Moment hierarchy for the spin-1/2 anisotropic XY model on the ruby lattice with centred triangles, J = (1, 1, 1), η = −0.5

Spins 1/2 with Pauli matrices X, Y, Z sit on the infinite ruby lattice with centred triangles. Its 2D cell has eight sites (A1 to A6, B1, B2), and A6(0,1) is A6 shifted by (0,1) cells. Each cell's 18 bonds form three symmetry classes:
class 1, J₁ = 1: A1–A2, A1–A5, A2–A5, A3–A4, A3–A6, A4–A6 (making triangles)
class 2, J₂ = 1: A1–A3, A1–A6(0,1), A2–A3(1,0), A2–A4(0,1), A4–A5, A5–A6(1,0) (making hexagons)
class 3, J₃ = 1: A1–B2, A2–B2, A3–B1, A4–B1, A5–B2, A6–B1 (spokes, making three-arm stars)
H = Σ J (XᵢXⱼ + η YᵢYⱼ) counts each bond once, with η = −0.5. Bound the ground-state energy per site, e.

Bounds and proved ranges are rounded outwards (lower ends down, upper ends up). Gaps and percentages come from the printed numbers.

Let x₁, x₂, x₃ be the means of ⟨XX⟩ over each class and y₁, y₂, y₃ those of ⟨YY⟩ over each class. Then e = 0.75 x₁ + 0.75 x₂ + 0.75 x₃ − 0.375 y₁ − 0.375 y₂ − 0.375 y₃. One bond splits into blocks with ZZ = −1 and 1, with levels −0.5, 0.5, −1.5, 1.5. Term by term, e ≥ −(9/4) × 1.5 = −3.3750.

Any state bounds e from above. These repeat a unit along the given cell vectors, perhaps with commuting or disjoint gates on top, so that interval arithmetic can evaluate them on the infinite lattice.
optimized unit | repeated by | e ≤
16 unentangled spins | (1,0) (1,−2) | −1.25 + 10⁻⁶
16 spins with 36 commuting gates exp(−iθSᶻSᶻ), one a bond, in local axes | (1,0) (1,−2) | −1.3428
one 16-site cluster | (1,0) (1,−2) | −1.3429
one 16-site and one 8-site cluster joined by six 4-site gates | (1,0) (1,−3) | −1.3692

The matrix ⟨P†Q⟩ over any list of operators is positive semidefinite in every state. A ground state averaged over symmetries keeps its energy, so entries can be equated under translations and 12 point operations, and many vanish or coincide by spin symmetries and time reversal. Optimizing over the remaining entries, or moments, is a semidefinite program, whose dual certificate is verified in interval arithmetic. Lists are centred on A1 and B1, with 1 included, and reach is the sum of an operator's sites' distances from the centre, in bonds. For example, with A1, A2, A3, B2 as sites 0 to 3, the matrix's real part includes
P \ Q | X₀ | X₁ | X₂ | iZ₀Y₂ | iZ₀Y₃
X₀ | 1 | x₁ | x₂ | y₂ | y₃
X₁ | x₁ | 1 | ⟨X₁X₂⟩ | 0 | 0
X₂ | x₂ | ⟨X₁X₂⟩ | 1 | −⟨Z₀Z₂⟩ | 0
iZ₀Y₂ | y₂ | 0 | −⟨Z₀Z₂⟩ | 1 | ⟨Y₂Y₃⟩
iZ₀Y₃ | y₃ | 0 | 0 | ⟨Y₂Y₃⟩ | 1

rung | operators added (how many at each centre) | moments | e ≥ | relative gap to −1.3692 | seconds
1 | X, Y, Z to reach 1 (18+12); H's own bond strings to reach 1 (10+6) | 21 | −1.6832 | 23% | <0.1
2 | X, Y, Z to reach 2 (48+30); H's own bond strings to reach 3 (40+24) | 233 | −1.6818 | 23% | 0.1
3 | other Pauli strings on bonds to reach 2 (56+42) | 349 | −1.4980 | 9.4% | 0.2
4 | products of spins two steps apart to reach 2 (153+54) | 1340 | −1.4806 | 8.1% | 1
5 | three-spin products to reach 2 (270+81) | 1340 | −1.4573 | 6.4% | 2
6 | H's own bond strings to reach 4 (54+30); other Pauli strings on bonds to reach 4 (189+105); three-spin products to reach 3 (621+270) | 4128 | −1.4334 | 4.7% | 32
Three-spin products live on connected triples.

Starting from rung 5's −1.4573, each group of operators is either dropped or extended by one shell, and the extensions' gains were used to choose rung 6:
operators | e ≥ if dropped | next reach (how many) | moments | e ≥ if extended
X, Y, Z | −1.4573 | 3 (93+66) | 2605 | −1.4454
H's own bond strings | −1.4600 | 4 (54+30) | 1598 | −1.4567
other Pauli strings on bonds | −1.4597 | 3 (140+84) | 2370 | −1.4443
products of spins two steps apart | −1.4717 | 3 (261+162) | 2195 | −1.4530
three-spin products | −1.4806 | 3 (621+270) | 3150 | −1.4362
Dropping three-spin products costs most, 0.0233 or 26% of that rung's gap. Of the extensions that were run, that of three-spin products gains most, 0.0211 or 24% of that rung's gap. Adding other Pauli strings on bonds gained 0.1838 at first, but only 0.0024 of that is lost by dropping them now.

Rung 6 raises the −3.3750 found by hand to −1.4334, with a separate certificate that isn't printed. So −1.4334 ≤ e ≤ −1.3692, which is 0.1192 to 0.1834 below the unentangled state's −1.25. Diagonalizing 16 sites with periods (1,0) (1,−2) gives an uncertified −1.3952. Minimizing and maximizing a mean under rung 5 and e ≤ −1.3692 bounds it too.
symmetry-averaged mean | rung 6, uncertified | best trial state | proved range
x₁ | −0.236 | −0.150 | −0.334 to 0.047
x₂ | −0.539 | −0.265 | −0.938 to −0.147
x₃ | −0.252 | −0.192 | not run
y₁ | 0.557 | 0.792 | not run
y₂ | 0.546 | 0.794 | not run
y₃ | 0.664 | 0.852 | 0.142 to 0.931
XX on A1–A4 (2 steps) | 0.189 | not run | −0.139 to 0.432
XX on A1–B1 (2 steps) | 0.120 | not run | −0.145 to 0.414
XX on A1–B1(1,0) (3 steps) | −0.061 | not run | −0.961 to 0.582
XX on A1–A4(1,0) (3 steps) | −0.299 | not run | not run
XX on A1–B2(0,1) (4 steps) | 0.068 | not run | not run

At other values of η, rung 5 and a state with commuting gates, its repeating unit and angles chosen afresh for each row, give these bounds, beside some of the rung's uncertified means:
η | e ≥ | e ≤ | relative gap | y₁ | y₂ | y₃ | XX on A1–A4
−1.1 | −2.6070 | −2.5940 | 0.50% | 0.94 | 0.94 | 0.96 | 0.03
−0.9 | −2.1874 | −2.1652 | 1.0% | 0.91 | 0.91 | 0.93 | 0.05
−0.7 | −1.7895 | −1.7455 | 2.5% | 0.82 | 0.82 | 0.87 | 0.09
−0.3 | −1.2970 | −1.2818 | 1.2% | 0.15 | 0.15 | 0.24 | 0.31
−0.1 | −1.2538 | −1.0951 | 14% | 0.03 | 0.03 | 0.05 | 0.33
0.3 | −1.2827 | −1.1301 | 14% | −0.06 | −0.12 | −0.12 | 0.32